Li₃He¹⁰⁺ as an even chain: a lower bound from the local energy, built term by term

An electron moves around these fixed nuclei, with positions (x, y, z) in bohr:
  1: charge 2 at (0, 0, −1.092)
  2: charge 3 at (0, 0, −0.492)
  3: charge 3 at (0, 0, 0.108)
  4: charge 3 at (0, 0, 0.708)
E is the ground-state energy. In atomic units, without the constant repulsion between the nuclei, H = −∇²/2 + V, where V is the sum over the nuclei of −(charge)/(distance from the nucleus). Write Δ for ∇².
A variational calculation with many Gaussians gives E ≈ −16.51 (computed). The task is to prove a lower bound without a basis set.

Terms that are alike share a coefficient, and are written as sums:
  Σ is over all the nuclei
  Σ_A is over nucleus 1
  Σ_B is over nucleus 2
  Σ_C is over nucleus 3
  Σ_D is over nucleus 4
  Σ_K is over the pair (1, 2), 0.60 apart
  Σ_L is over the pair (2, 3), 0.60 apart
  Σ_M is over the pair (3, 4), 0.60 apart
Inside a sum, a is the electron's distance from the first nucleus and b from the second. So |∇a| = 1 and Δa = 2/a, and c = ∇a·∇b is the cosine of the angle between the directions to the two nuclei. Also r² = x² + y² + z².

The local energy of φ = exp(−S) is
  W = Hφ/φ = V + ΔS/2 − |∇S|²/2.
For any state ψ, integration by parts gives ⟨ψ|H − W|ψ⟩ = ∫|∇ψ − ψ∇φ/φ|²/2 ≥ 0, so E ≥ inf W (Barta's inequality). Here S must be finite inside the region. It may have cusps, but no kink across a surface, which would add a delta function to W. W is concave in the coefficients of S, so optimizing them is a convex problem with one constraint for each configuration, and only a few constraints are active. Adding a multiple of f to S changes W at the rate Δf/2 − ∇S·∇f. It can raise the best bound by at most its coefficient times the sum of these rates, weighted by the active constraints' Lagrange multipliers. Limits are for ε → 0⁺. Where W diverges, the constraint is that its leading coefficient is not negative, and the rates are those of that coefficient. The rates use the printed coefficients. Multipliers and optimized values are only computed. The multipliers add up to 1, apart from those where W diverges, and negligible ones are left out. “Proved” means that W ≥ the bound was verified for all configurations by interval arithmetic on boxes, with 1/r as a coordinate far away, and with each pole bounded through its coefficient. Proved bounds are rounded down, and the gaps and their percentages come from the bounds and E as printed.

Start with S = α Σ_A(a) + β Σ_B(a) + γ Σ_C(a) + δ Σ_D(a), a product of orbitals on all the nuclei. W's poles at the nuclei must not be negative, so α ≥ 2, β ≥ 3, γ ≥ 3 and δ ≥ 3. But far away all the ∇a are parallel, so |∇S|² tends to at least 121, and the best bound is only −121/2. S needs each cusp only near its own nucleus.

Each new term comes from a scan of simple ones, with additive constants sized from the variational calculation. Every candidate in turn is added, with all the coefficients roughly optimized, and one is picked by how close its bound comes to the computed E, with a penalty for a long formula. The other candidates shown are sampled afterwards, favouring those that gain, but leaving out any that beat it or nearly tie. Pairs of the candidates shown are tried too, though some may be skipped. A pair is kept only if it looks clearly better than those tried that include the term picked and have no tiny coefficient. The search also tries dropping a term that it added earlier. These tries are reported only when they are adopted.

Round 1. About 330 candidates are tried for a term ηf, including these:
  f = Σ_L(ln(a + b)), Δf = Σ_L(2/(a(a + b)) + 2/(b(a + b)) − 2(1 + c)/(a + b)²).
  f = ln(Σ_A(exp(−3a)) + Σ_B(exp(−3a)) + Σ_C(exp(−3a)) + 0.5 Σ_D(exp(−3a))).
  f = Σ_C(√(0.5 + a²)), Δf = Σ_C(3/√(0.5 + a²) − a²/((0.5 + a²)√(0.5 + a²))).
  f = z/(0.05 + r²), Δf = 8r²z/(0.05 + r²)³ − 10z/(0.05 + r²)².
  f = Σ_M((a − b)³), Δf = Σ_M(−6a²/b + 30a + 6b²/a − 30b − 12ac + 12bc).
With all the coefficients optimized again:
  f | best η | bound
  Σ_L(ln(a + b)) | 3.3 | −27.8
  ln(Σ_A(exp(−3a)) + Σ_B(exp(−3a)) + Σ_C(exp(−3a)) + 0.5 Σ_D(exp(−3a))) | −1.2 | −17.1
  Σ_C(√(0.5 + a²)) | −9.2 | −20.5
  z/(0.05 + r²) | no gain (meaning under about 1% of what is left to gain)
  Σ_M((a − b)³) | no gain
Keep ln(Σ_A(exp(−3a)) + Σ_B(exp(−3a)) + Σ_C(exp(−3a)) + 0.5 Σ_D(exp(−3a))), so that S = α Σ_A(a) + β Σ_B(a) + γ Σ_C(a) + δ Σ_D(a) + η ln(Σ_A(exp(−3a)) + Σ_B(exp(−3a)) + Σ_C(exp(−3a)) + 0.5 Σ_D(exp(−3a))).
With η = −1.185, δ = 0.6, γ = 0.22, β = 0.6 and α = 0.1, E ≥ −17.12 is proved, which leaves a gap of 0.61 to the computed E.
At the optimum, the active constraints are:
  (1) (0.257, 0, 0.038), 0.27 from nucleus 3: multiplier 0.82
  (2) (0, 0, 0.9), 0.19 from nucleus 4: multiplier 0.1
  (3) (0, 0, −0.63), 0.14 from nucleus 2: multiplier 0.08
  (4) (ε, 0, 0.108), on nucleus 3: εW → γ − 2.35η − 3 (to three digits), multiplier 0.16

Round 2. About 290 candidates are tried for a term ζf, including these:
  f = 1/Σ(a), for which, with m for the sum, ∇m = Σ((1)∇a), Δm = Σ(2/a) and Δf = 2|∇m|²/m³ − Δm/m².
  f = ln(Σ_A(exp(−6a)) + Σ_B(exp(−6a)) + 5 Σ_C(exp(−6a)) + Σ_D(exp(−6a))).
  f = Σ_D(1/(0.5 + a²)), Δf = Σ_D(8a²/(0.5 + a²)³ − 6/(0.5 + a²)²).
  f = Σ_M(ab/(1 + a + b)), Δf = Σ_M(2a/(b(1 + a + b)) + 2b/(a(1 + a + b)) + 2c/(1 + a + b) − 2a(2 + c)/(1 + a + b)² − 2b(2 + c)/(1 + a + b)² + 4ab(1 + c)/(1 + a + b)³).
With all the coefficients optimized again:
  f | rates at (1), (2), (3), (4) | weighted sum | best ζ | bound
  1/Σ(a) | 0.091, 0.85, −0.52, −0.17 | 0.091 | 0.91 | −17.05
  ln(Σ_A(exp(−6a)) + Σ_B(exp(−6a)) + 5 Σ_C(exp(−6a)) + Σ_D(exp(−6a))) | −1.9, 2.1, −14, −5.9 | −3.4 | −0.052 | −16.93
  Σ_D(1/(0.5 + a²)) | 0.65, −2.7, 1.6, 0 | 0.39 | 0.24 | −17.03
  Σ_M(ab/(1 + a + b)) | 0.15, −0.092, −0.90, 0.37 | 0.10 | 0.36 | −17.08
Keep ln(Σ_A(exp(−6a)) + Σ_B(exp(−6a)) + 5 Σ_C(exp(−6a)) + Σ_D(exp(−6a))), so that S = α Σ_A(a) + β Σ_B(a) + γ Σ_C(a) + δ Σ_D(a) + η ln(Σ_A(exp(−3a)) + Σ_B(exp(−3a)) + Σ_C(exp(−3a)) + 0.5 Σ_D(exp(−3a))) + ζ ln(Σ_A(exp(−6a)) + Σ_B(exp(−6a)) + 5 Σ_C(exp(−6a)) + Σ_D(exp(−6a))).
With ζ = −0.05, η = −1.07, δ = 0.6, γ = 0.2, β = 0.53 and α = 0.2, E ≥ −16.95 is proved, which leaves a gap of 0.44.
At the optimum, the active constraints are:
  (1) (0.3, 0, −0.33), 0.34 from nucleus 2: multiplier 0.5
  (2) (0.25, 0, 0.08), 0.25 from nucleus 3: multiplier 0.33
  (3) (0, 0, 0.88), 0.17 from nucleus 4: multiplier 0.09
  (4) (0, 0, −0.62), 0.13 from nucleus 2: multiplier 0.08
  (5) (ε, 0, 0.108), on nucleus 3: εW → γ − 2.35η − 5.93ζ − 3 (to three digits), multiplier 0.29

Round 3. About 280 candidates are tried for a term κf, including these:
  f = Σ_A(1/(0.05 + a²)), Δf = Σ_A(8a²/(0.05 + a²)³ − 6/(0.05 + a²)²).
  f = Σ_K((a − b)²), Δf = Σ_K(12 − 4a/b − 4b/a − 4c).
  f = Σ_K((a − b)⁴), Δf = Σ_K(8(a − b)³/a − 8(a − b)³/b + 24(1 − c)(a − b)²).
  f = Σ_M(a/(1 + b)), Δf = Σ_M(2/(a(1 + b)) − 2a/(b(1 + b)²) − 2c/(1 + b)² + 2a/(1 + b)³).
  f = Σ_K(ab/(0.3 + a + b)), Δf = Σ_K(2a/(b(0.3 + a + b)) + 2b/(a(0.3 + a + b)) + 2c/(0.3 + a + b) − 2a(2 + c)/(0.3 + a + b)² − 2b(2 + c)/(0.3 + a + b)² + 4ab(1 + c)/(0.3 + a + b)³).
With all the coefficients optimized again:
  f | rates at (1), (2), (3), (4), (5) | weighted sum | best κ | bound
  Σ_A(1/(0.05 + a²)) | 4.92, 1.51, 1.34, −35.6, 0 | 0.23 | no gain
  Σ_K((a − b)²) | 0.48, −0.099, −0.27, 4.3, 0 | 0.53 | 0.40 | −16.78
  Σ_K((a − b)⁴) | 0.65, −0.012, −0.19, 2.9, 0 | 0.54 | 0.23 | −16.85
  Σ_M(a/(1 + b)) | −0.17, 0.18, −3.9, −0.55, 0.63 | −0.24 | −0.36 | −16.90
  Σ_K(ab/(0.3 + a + b)) | −0.068, −0.084, −2.2, 1.4, 0 | −0.15 | −1.1 | −16.81
Keep Σ_K((a − b)²), so that S = α Σ_A(a) + β Σ_B(a) + γ Σ_C(a) + δ Σ_D(a) + η ln(Σ_A(exp(−3a)) + Σ_B(exp(−3a)) + Σ_C(exp(−3a)) + 0.5 Σ_D(exp(−3a))) + ζ ln(Σ_A(exp(−6a)) + Σ_B(exp(−6a)) + 5 Σ_C(exp(−6a)) + Σ_D(exp(−6a))) + κ Σ_K((a − b)²).
With κ = 0.4, ζ = −0.07, η = −0.99, δ = 0.66, γ = 0.26, β = 1.03 and α = −0.34, E ≥ −16.8 is proved, which leaves a gap of 0.29.

Round 4. About 260 candidates are tried for a term νf, including these:
  f = Σ_M((a − b)²), Δf = Σ_M(12 − 4a/b − 4b/a − 4c).
  f = Σ_K((a − b)⁴).
  f = Σ_C(1/(0.05 + a²)), Δf = Σ_C(8a²/(0.05 + a²)³ − 6/(0.05 + a²)²).
  f = Σ_M(a/(1 + b)).
With all the coefficients optimized again:
  f | best ν | bound
  Σ_M((a − b)²) | −0.052 | −16.741
  Σ_K((a − b)⁴) | no gain
  Σ_C(1/(0.05 + a²)) | 0.00040 | −16.776
  Σ_M(a/(1 + b)) | −0.47 | −16.713
Keep Σ_M(a/(1 + b)), so that S = α Σ_A(a) + β Σ_B(a) + γ Σ_C(a) + δ Σ_D(a) + η ln(Σ_A(exp(−3a)) + Σ_B(exp(−3a)) + Σ_C(exp(−3a)) + 0.5 Σ_D(exp(−3a))) + ζ ln(Σ_A(exp(−6a)) + Σ_B(exp(−6a)) + 5 Σ_C(exp(−6a)) + Σ_D(exp(−6a))) + κ Σ_K((a − b)²) + ν Σ_M(a/(1 + b)).
With ν = −0.5, κ = 0.35, ζ = −0.066, η = −0.994, δ = 0.62, γ = 0.583, β = 0.87 and α = −0.18, E ≥ −16.72 is proved, which leaves a gap of 0.21.

So far, S = −0.18 Σ_A(a) + 0.87 Σ_B(a) + 0.583 Σ_C(a) + 0.62 Σ_D(a) − 0.994 ln(Σ_A(exp(−3a)) + Σ_B(exp(−3a)) + Σ_C(exp(−3a)) + 0.5 Σ_D(exp(−3a))) − 0.066 ln(Σ_A(exp(−6a)) + Σ_B(exp(−6a)) + 5 Σ_C(exp(−6a)) + Σ_D(exp(−6a))) + 0.35 Σ_K((a − b)²) − 0.5 Σ_M(a/(1 + b))
gives E ≥ −16.72. The gap is 1.3% of the binding energy, −E.

The search went further. Those steps are left out, as each gained little or was not proved, but they did lead to a better bound. The best one proved is E ≥ −16.707, which leaves a gap of 0.20, and comes from
  S = −0.17 Σ_A(a) + 0.901 Σ_B(a) + 0.501 Σ_C(a) + 0.657 Σ_D(a) − 0.986 ln(Σ_A(exp(−3a)) + Σ_B(exp(−3a)) + Σ_C(exp(−3a)) + 0.5 Σ_D(exp(−3a))) − 0.062 ln(Σ_A(exp(−6a)) + Σ_B(exp(−6a)) + 5 Σ_C(exp(−6a)) + Σ_D(exp(−6a))) + 0.35 Σ_K((a − b)²) − 0.3 Σ_M(a/(1 + b)) + 0.002 Σ_D(1/(0.05 + a²)).